Quenched free energy of a disordered Ising chain in a field

Ising spins ± sit on an infinite chain. A step adds a spin, with weight x if it equals the last one, times u if it is + or v if it is −. Steps are independently of type A with (u, v) = (1, 3) or B with (u, v) = (3, 1), with probabilities 2/3 and 1/3, and x = 4 throughout. Bound γ = lim ⟨ln Z⟩/N = −βf per step.

Bounds are rounded outwards (lower ones down, upper ones up), as are the least and greatest ratios below. Gaps come from the printed numbers.

The state is the last spin, + or −. From the old state (row) to the new (column), the transfer matrices are A = [4 3; 1 12] and B = [12 1; 3 4].

By Jensen, averaging Z itself bounds γ from above: (2/3)A + (1/3)B = [20 7; 5 28]/3 has the characteristic polynomial 3λ² − 48λ + 175 and top eigenvalue (24 + √51)/3 ≈ 10.3805, so γ ≤ 2.3400. Multiplying each type's matrix by some c > 0 only adds ⟨ln c⟩ to γ, but can improve this annealed bound (Morita). Annealing shifts the types' frequencies to 0.757 and 0.243, and c = (3, 4) counters that. It gives [72 22; 18 88]/3, with eigenvalue (80 + 2√115)/3 ≈ 33.8159, and subtracting (2/3) ln 3 + (1/3) ln 4 leaves γ ≤ 2.3265. Such weights on runs of 2, 3 and 4 steps give 2.3190, 2.31764 and 2.317327. From below, ln Z is convex in the entries' logarithms, so each entry may be replaced by its geometric mean: [5.76900 2.08008; 1.44225 8.32034] has eigenvalue 9.1958, and γ ≥ 2.2187.

End the product of matrices with the column e = (1, 3), which doesn't change γ. A step M after the k steps W multiplies Z by a weighted mean of the ratios of WMe's components to We's, whatever came earlier. So the mean logarithms of the least and greatest ratio bound γ.
k = 0: Ae = (13, 37): 37/3 to 13; Be = (15, 15): 5 to 15. So (2/3) ln(37/3) + (1/3) ln 5 ≤ γ ≤ (2/3) ln 13 + (1/3) ln 15, or 2.211 ≤ γ ≤ 2.613.
k = 1: AAe = (163, 457): 457/37 to 163/13; ABe = (105, 195): 195/37 to 105/13; BAe = (193, 187): 187/15 to 193/15; BBe = (195, 105): 7 to 13. So (4/9) ln(457/37) + (2/9) ln(195/37) + (2/9) ln(187/15) + (1/9) ln 7 ≤ γ ≤ (4/9) ln(163/13) + (2/9) ln(105/13) + (2/9) ln(193/15) + (1/9) ln 13, or 2.263 ≤ γ ≤ 2.441.
k = 2: AAAe = (2023, 5647): 12.356 to 12.412; AABe = (1005, 2445): 5.350 to 6.166; ABAe = (1333, 2437): 12.497 to 12.696; ABBe = (1095, 1455): 97/13 to 73/7; BAAe = (2413, 2317): 12.390 to 12.503; BABe = (1455, 1095): 5.855 to 7.539; BBAe = (2503, 1327): 12.638 to 12.836; BBBe = (2445, 1005): 67/7 to 163/13. The unrounded ratios give 2.291 ≤ γ ≤ 2.373.
k = 3: AAAAe = (25033, 69787): 12.358 to 12.375; AAABe = (11355, 30345): 5.373 to 5.613; AABAe = (12643, 30577): 12.505 to 12.581; AABBe = (8745, 18555): 7.588 to 583/67; ABAAe = (16603, 30217): 12.399 to 12.456; ABABe = (9105, 14595): 5.988 to 6.831; ABBAe = (13993, 18427): 12.664 to 12.779; ABBBe = (12795, 14505): 967/97 to 853/73; BAAAe = (29923, 28657): 12.368 to 12.401; BAABe = (14505, 12795): 5.522 to 6.012; BABAe = (18433, 13747): 12.554 to 12.669; BABBe = (14595, 9105): 607/73 to 973/97; BBAAe = (31273, 16507): 12.439 to 12.495; BBABe = (18555, 8745): 6.590 to 7.414; BBBAe = (31363, 12817): 12.753 to 12.828; BBBBe = (30345, 11355): 757/67 to 12.412. The unrounded ratios give 2.305 ≤ γ ≤ 2.343.

Gaps are relative to the plain annealed bound's excess over the last row's midpoint, 0.0228.
k | sequences | γ ≥ | γ ≤ | gap | time
3 | 16 | 2.305 | 2.343 | 167% | <0.01 s
4 | 32 | 2.311 | 2.329 | 79% | <0.01 s
5 | 64 | 2.3146 | 2.3227 | 36% | <0.01 s
6 | 128 | 2.3160 | 2.3198 | 17% | <0.01 s
7 | 256 | 2.3166 | 2.3184 | 7.9% | <0.01 s
8 | 512 | 2.31698 | 2.31778 | 3.5% | <0.01 s
10 | 2,048 | 2.31718 | 2.31736 | 0.79% | <0.01 s
12 | 8,192 | 2.317224 | 2.317261 | 0.16% | 0.04 s
14 | 32,768 | 2.3172339 | 2.3172417 | 0.034% | 0.2 s
16 | 131,072 | 2.3172358 | 2.3172376 | 0.0079% | 0.7 s
18 | 524,288 | 2.31723630 | 2.31723667 | 0.0016% | 3 s

The periodic chain ABA = [244 363; 241 732] grows at 2.2567 per step, below γ. Long pure stretches, with eigenvalues 8 + √19 and 8 + √19, give 2.5144, above γ.